A moment hierarchy for spins 5/2 on a 22-site fragment of the simple cubic lattice

All 22 sites have spin s = 5/2. H = Σ J Sᵢ·Sⱼ over 39 bonds:
J = 1 on 1–3, 1–8, 2–3, 2–10, 3–4, 3–5, 3–11, 4–6, 4–12, 5–6, 5–14, 6–15, 7–8, 7–10, 8–9, 8–11, 8–16, 9–12, 9–17, 10–11, 10–13, 10–18, 11–12, 11–14, 11–19, 12–15, 12–20, 13–14, 13–21, 14–15, 14–22, 16–17, 16–19, 17–20, 18–19, 18–21, 19–20, 19–22, 21–22
It has 1.3×10¹⁷ states and 6 site symmetries. Enclose its ground-state energy E₀.

Bounds are rounded outwards (lower ones down, upper ones up). Gaps and percentages come from the printed bounds.

Luttinger–Tisza. As a matrix, J + diag(μ) ⪰ 0 for μ = 2 on {1,2,7}, 5 on {3,8,10,12,14,19}, 3 on {4,5,6,9,13,15,16,17,18,20,21,22} and 6 on {11}. Then H + ½Σ μSᵢ² is a sum of squares, and E₀ ≥ −½Σ μ s(s+1) = −½(3×2×8.75 + 6×5×8.75 + 12×3×8.75 + 6×8.75) ≥ −341.25. With s² instead, unentangled states have ⟨H⟩ ≥ −243.75.

Or split H into solvable pieces and their symmetry images, and add up the minima. S(A) sums the spins on the sites A:
  S₃·S(1,2,4,5,11) ≥ −(5/2)×(25/2 + 1) = −33.75; likewise S₈·S(1,7,9,11,16) and S₁₀·S(2,7,11,13,18)
  S₁₂·S(4,9,11,15,20) ≥ −(5/2)×(25/2 + 1) = −33.75; likewise S₁₄·S(5,11,13,15,22) and S₁₉·S(11,16,18,20,22)
  S₆·S(4,5,15) ≥ −(5/2)×(15/2 + 1) = −21.25; likewise S₁₇·S(9,16,20) and S₂₁·S(13,18,22)
So E₀ ≥ −3×33.75 − 3×33.75 − 3×21.25 = −266.25. Luttinger–Tisza's optimum would make S₃·S(1,2,4,5,11) ≈ −44, below its minimum.

Matrix-product states of spin 10 keeping 10, 30, 100 and 300 multiplets (110 s) certify E₀ ≤ −257.87, −260.21, −260.99 and −261.06. From below, minimize ⟨H⟩ over moments that obey ⟨O†O⟩ ≥ 0 for O in a growing span of operators, and two commutator conditions that any ground state meets. Quadratics are Sᵢ·Sⱼ, Sᵢ×Sⱼ and the symmetric traceless tensors SᵢᵃSⱼᵇ (also with i = j). Gaps are relative to the best trial energy, −261.06:
  the identity and the 22 spins, which is Luttinger–Tisza with the best μ (50 moments, <0.1 s): E₀ ≥ −341.25, gap 31%
  + quadratics on the 39 bonds (581 moments, 0.3 s): E₀ ≥ −264.13, gap 1.2%
  + ⟨[H, Sᵢ·Sⱼ×Sₖ]⟩ = 0 on connected sites, where it needs no new moments (581 moments, 0.3 s): no equation qualifies yet, so no gain
  + ⟨[O†, [H, O]]⟩ ≥ 0 on bonds (632 moments, 0.8 s): no gain at this precision
So −12.006 ≤ E₀/22 ≤ −11.866. Entanglement gains at least −243.75 + 261.06 = 17.31, and the enclosure's width, 3.07, is 18% of that.

The quadratics gain 77.12 in reaching −264.13. That bound falls to −271.23 (9% of the gain lost) without Sᵢ·Sⱼ, falls to −328.71 (84% of the gain lost) without Sᵢ×Sⱼ and barely changes without the tensors.

Uncertified mean ⟨Sᵢ·Sⱼ⟩ in the last relaxation (trial state in brackets), for 48 of the 231 pairs:
  distance 1: −6.89 (−6.75) on 6 pairs like 1–3, −6.69 (−6.62) on 6 pairs like 3–4, −6.49 (−6.43) on 3 pairs like 3–11, −7.01 (−6.94) on 6 pairs like 4–6, −6.72 (−6.64) on 6 pairs like 4–12, −7.00 (−6.94) on 3 pairs like 6–15, −6.52 (−6.46) on 3 pairs like 11–12
  distance 2: 6.58 (6.12) on 3 pairs like 1–2
  distance 3: −6.11 (−5.87) on 6 pairs like 1–6
  distance 4: 6.31 (5.86) on 6 pairs like 1–13
The pieces' gap of 2.0% arises as the trial state's unrounded correlations give S₃·S(1,2,4,5,11) ≈ −33.18 against −33.75, S₁₂·S(4,9,11,15,20) ≈ −33.02 against −33.75 and S₆·S(4,5,15) ≈ −20.82 against −21.25.

With ⟨H⟩ at most the trial energy, quadratics and commutators certify that in any ground state ⟨Sᵢ·Sⱼ⟩, averaged over the 3 pairs like 3–11, is in [−7.04, −5.3], out of [−8.75, 6.25]. Likewise 94 ≤ S(S+1) ≤ 189.3, so the total spin is between 10 and 13. As no loop is frustrated, Lieb–Mattis does better, and gives exactly 10.